The first electron miniband of an InGaAs-based superlattice with seven layers in 25.1 nm

At zero in-plane momentum, an electron's envelope u(z) has H = −(d/dz) p (d/dz) + V, with p = (38.1/m) meV nm² for a relative mass m. These model layers repeat without end:

layer | material | d (nm) | V (meV) | m
1 | In0.52Al0.48As | 2 | 520 | 0.075
2 | In0.53Ga0.47As | 6 | 0 | 0.043
3 | In0.52Al0.48As | 0.8 | 520 | 0.075
4 | In0.53Ga0.47As | 6 | 0 | 0.043
5 | InP | 1.5 | 240 | 0.08
6 | In0.52Al0.48As | 0.8 | 520 | 0.075
7 | In0.53Ga0.47As | 8 | 0 | 0.043

Enclose miniband 1 for all Bloch vectors, in meV.

All bounds are rounded outwards (lower ones down, upper ones up). Widths, gaps and percentages come from the printed bounds.

A free (Neumann) cut lets u jump, so it can only lower the levels. A hard (Dirichlet) one forces u = 0, and can only raise them. Neither leaves any dependence on the Bloch vector. Cutting all seven interfaces leaves boxes with levels V + p(jπ/d)², from j = 0 if free and j = 1 if hard. Here p ≈ 508, 886, 508, 886, 476.3, 508, 886 and pπ²/d² ≈ 1253, 243, 7834, 243, 2089, 7834, 137. Rounded outwards, the free levels start 0, 0 and the hard ones 137, 243.

Cutting through the middles of layers 1, 3 and 6 leaves three wells.

between layers | lowest free levels ≥ | lowest hard levels ≤
1 and 3 | 63.9 | 138.7
3 and 6 | 58.0 | 113.0
6 and 1 | 45.1, 214.6 | 88.3, 358.0

Sorted, these put miniband 1 in [45.1, 88.3] and miniband 2 above 58.0, which doesn't separate them.

Each level is certified by a count. A layer's solution with end values u and w gives ⟨H − E⟩ = a(u² + w²) − 2buw, where q = √(|E − V|/p), a = pq cot qd and b = pq/sin qd (hyperbolic if E < V). Adding these forms gives an exact Schur complement, a cyclic matrix in which neighbouring interfaces couple by −b (the last by +b if u is antiperiodic). So the levels below E number Σ ⌊qd/π⌋, over layers with E > V, plus that matrix's negative pivots (Wittrick–Williams).

By Floquet theory the bottom of miniband 1 is the first periodic level. At E = 56.3, with p and q unrounded in the later columns:

layer | E − V | q | qd | a | b
1 | −463.7 | 0.9554 | 1.911 | 507.07 | 146.84
2 | 56.3 | 0.2521 | 1.512 | 13.05 | 223.73
3 | −463.7 | 0.9554 | 0.764 | 754.09 | 577.14
4 | 56.3 | 0.2521 | 1.512 | 13.05 | 223.73
5 | −183.7 | 0.6211 | 0.932 | 404.44 | 275.83
6 | −463.7 | 0.9554 | 0.764 | 754.09 | 577.14
7 | 56.3 | 0.2521 | 2.017 | −106.73 | 247.54

From the interface before layer 1, the diagonal is 400.34, 520.12, 767.14, 767.14, 417.49, 1158.53, 647.36 and the corner entry −247.54. These rounded entries have pivots 400, 466, 660, 262, 227, 823, 1.3, of the same signs as the exact ones, so the count is 0 + 0 = 0 and the bottom is above 56.3.

The top of miniband 1 is the first antiperiodic level. At E = 61.5:

layer | E − V | q | qd | a | b
1 | −458.5 | 0.9500 | 1.900 | 504.70 | 147.66
2 | 61.5 | 0.2635 | 1.581 | −2.32 | 233.45
3 | −458.5 | 0.9500 | 0.760 | 752.80 | 577.75
4 | 61.5 | 0.2635 | 1.581 | −2.32 | 233.45
5 | −178.5 | 0.6122 | 0.918 | 402.10 | 276.91
6 | −458.5 | 0.9500 | 0.760 | 752.80 | 577.75
7 | 61.5 | 0.2635 | 2.108 | −138.93 | 271.65

From the interface before layer 1, the diagonal is 365.77, 502.38, 750.48, 750.48, 399.78, 1154.90, 613.87 and the corner entry 271.65. These rounded entries have pivots 366, 443, 627, 218, 150, 645, −1.8, of the same signs as the exact ones, so the count is 0 + 1 = 1 and the top is below 61.5.

Bisecting on the same count gives the levels for each choice of cut:

cut at | bottom ≥ | top ≤ | excess over the last row's width | time
every interface | 0 | 137 | 2581% | –
every barrier | 45.1 | 88.3 | 745% | 0.3 s
middle of layer 1 only | 55.91 | 61.91 | 17% | 0.1 s on average
middle of layer 2 only | 53.78 | 61.92 | 59% | –
middle of layer 3 only | 55.23 | 62.70 | 46% | –
middle of layer 4 only | 56.33 | 63.58 | 42% | –
middle of layer 5 only | 51.5 | 65.4 | 172% | –
middle of layer 6 only | 48.0 | 65.7 | 246% | –
middle of layer 7 only | 55.57 | 64.48 | 74% | –
no cut | 56.33 | 61.44 | – | 0.1 s

The free cut in layer 6 loses about 8.3 at the bottom. Adding γu² just after it and subtracting γu² just before it changes nothing in the uncut crystal, but makes the bound 53.79 at γ = 95, 56.33 at γ = 190 and 19.97 at γ = 380 meV nm. These γ are chosen from the uncut crystal's edge state, as about half, once and twice its p(du/dz)/u ≈ 190 there.

With no cut, the bottom is also at most 56.34 and the top at least 61.43, so the width lies in [5.09, 5.11]. Miniband 2 starts in [66.07, 66.08], so the gap above lies in [4.63, 4.65].